Barta bounds for the 2pσ level of FN¹⁵⁺ at R = 0.6

An electron in ℝ³ has H = −½Δ − 9/r_A − 7/r_B in atomic units, with A and B fixed 0.6 apart. With ξ = (r_A+r_B)/0.6 and η = (r_B−r_A)/0.6, 2pσ is f(ξ)g(η), where f has no node and g has one node. We enclose its energy E without any integral.

Bounds are rounded outwards (lower ones down, upper ones up). Gaps come from the printed bounds.

For E = −(50/9)p², 2r_Ar_B(H−E) acts on fg as the sum of
X = −(ξ²−1)∂² − 2ξ∂ + p²(ξ²−1) − 9.6ξ and Y = −(1−η²)∂² + 2η∂ + p²(1−η²) − 1.2η.
X's lowest eigenvalue α and Y's second β grow with p and cancel at 2pσ, so α + β ≥ 0 at some p proves E ≥ −(50/9)p². Barta's inequality, applied between the nodes, keeps them within the ranges of Xf/f and Yg/g for trial functions with the right numbers of nodes. These ratios have poles unless Xf and Yg vanish at the nodes.

From below, take p = 2.7, t = (ξ−1)/(ξ+1) in [0,1), and f = (ξ+1)^(0.78) e^(−2.7ξ)h(t). Then Xf/f has the term (5.4×1.78 − 9.6)ξ ≥ 0.012, and the rest is −4.992 − 0.608t − [t(1−t)²h″ + (1 − 11.24t − 0.56t²)h′]/h. Put h = exp(∫v dt) with v = 0.05. That makes the rest
−5.042 − 0.049t + 0.033t² − 0.003t³,
whose turning and end values are −5.042 at t = 0, −5.061 at 0.82 and −5.060 at 1. Adding the ξ term's 0.012, α ≥ −5.05.
Put g = (η−0.72)exp(∫v dη) with v = ℓ + (η−0.72)(2.19 + 0.53η), where ℓ ≈ 1.495 has the least degree that makes Yg vanish at 0.72. Then Yg/g = 7.29 − 1.2η − 7.29η² − (1−η²)(1.815 + 0.764η + 3.184η² + 1.917η³ + 0.281η⁴) + 2η(−0.082 + 1.808η + 0.53η²) − (0.227 − 1.930η − 4.38η² − 1.06η³), the last bracket coming from differentiating the factor (η−0.72). That is
5.248 − 0.198η − 0.662η² + 0.967η³ + 2.903η⁴ + 1.917η⁵ + 0.281η⁶,
whose turning and end values are 5.083 at η = −1, 5.261 at −0.13, 5.183 at 0.29 and 10.456 at 1. So β ≥ 5.08, α + β ≥ 0.03, and E ≥ −(50/9)(2.7)² ≥ −40.5. Here and below, coefficients are shown rounded, but each step and value uses the exact ones.

From above, take p = 2.645, and f = (ξ+1)^(0.814) e^(−2.645ξ)h(t). Then Xf/f has the term (5.29×1.814 − 9.6)ξ ≤ −0.00394, and the rest is −5.1201 − 0.6626t − [t(1−t)²h″ + (1 − 10.952t − 0.628t²)h′]/h. Put h = exp(∫v dt) with v = 0.057. That makes the rest
−5.1771 − 0.0416t + 0.0423t² − 0.0032t³,
whose turning and end values are −5.1771 at t = 0, −5.1877 at 0.52 and −5.1796 at 1. Adding the ξ term's −0.00394, α ≤ −5.181.
Put g = (η−0.377)exp(∫v dη) with v = ℓ + (η−0.377)(1.525 + 0.296η), where ℓ ≈ 0.4395 has the least degree that makes Yg vanish at 0.377. Then Yg/g = 6.9960 − 1.2η − 6.9960η² − (1−η²)(1.4318 + 0.2091η + 1.9175η² + 0.8367η³ + 0.0876η⁴) + 2η(−0.1355 + 1.4134η + 0.296η²) − (0.7186 − 0.2869η − 3.05η² − 0.592η³)
= 4.8456 − 1.3931η − 1.6050η² + 0.5563η³ + 1.8299η⁴ + 0.8367η⁵ + 0.0876η⁶,
whose turning and end values are 5.1582 at η = −1, 5.1455 at −0.85, 5.1616 at −0.53, 3.8451 at 0.65 and 5.1582 at 1. So β ≤ 5.162, α + β ≤ −0.019, and E ≤ −(50/9)(2.645)² ≤ −38.86.

At p = 2.7, α's floor −5.05 becomes −5.59 without the coefficient 0.05. At p = 2.7, β's floor 5.08 becomes 4.48 with the node 0.72 at 0.67, 4.42 with the node 0.72 at 0.77, −2.46 without the coefficient 2.19 and 3.92 without the coefficient 0.53. Without (ξ+1)^(0.78), Xf/f would fall like −4.2ξ and give no bound.

Tuning p, the nodes and the polynomials in the two exponents, of the listed degrees in t and η, gives these bounds on E. It starts from a fit to the finite-difference results below. The slack is how far the floors lie under α and β at the true p.
degrees | lower | upper | gap/(−E) | slack under α, β | time
0, 1 | −83.2 | −25.2 | 147% | 0.6, 3 | 50 ms
0, 2 | −43.5 | −37.3 | 16% | 0.6, 0.1 | 80 ms
1, 3 | −39.94 | −39.00 | 2.4% | 0.0002, 0.09 | 0.1 s
1, 4 | −39.53 | −39.26 | 0.69% | 0.0002, 0.02 | 90 ms
2, 5 | −39.448 | −39.379 | 0.18% | 1×10⁻⁵, 0.008 | 70 ms
3, 7 | −39.4027 | −39.3977 | 0.013% | <10⁻⁶, 0.0004 | 80 ms
4, 9 | −39.40051 | −39.40010 | 0.0010% | <10⁻⁶, 3×10⁻⁵ | 0.1 s

Finite differences, uncertified, give E ≈ −39.4003 and α = −β ≈ −5.134, with g vanishing at η ≈ 0.481.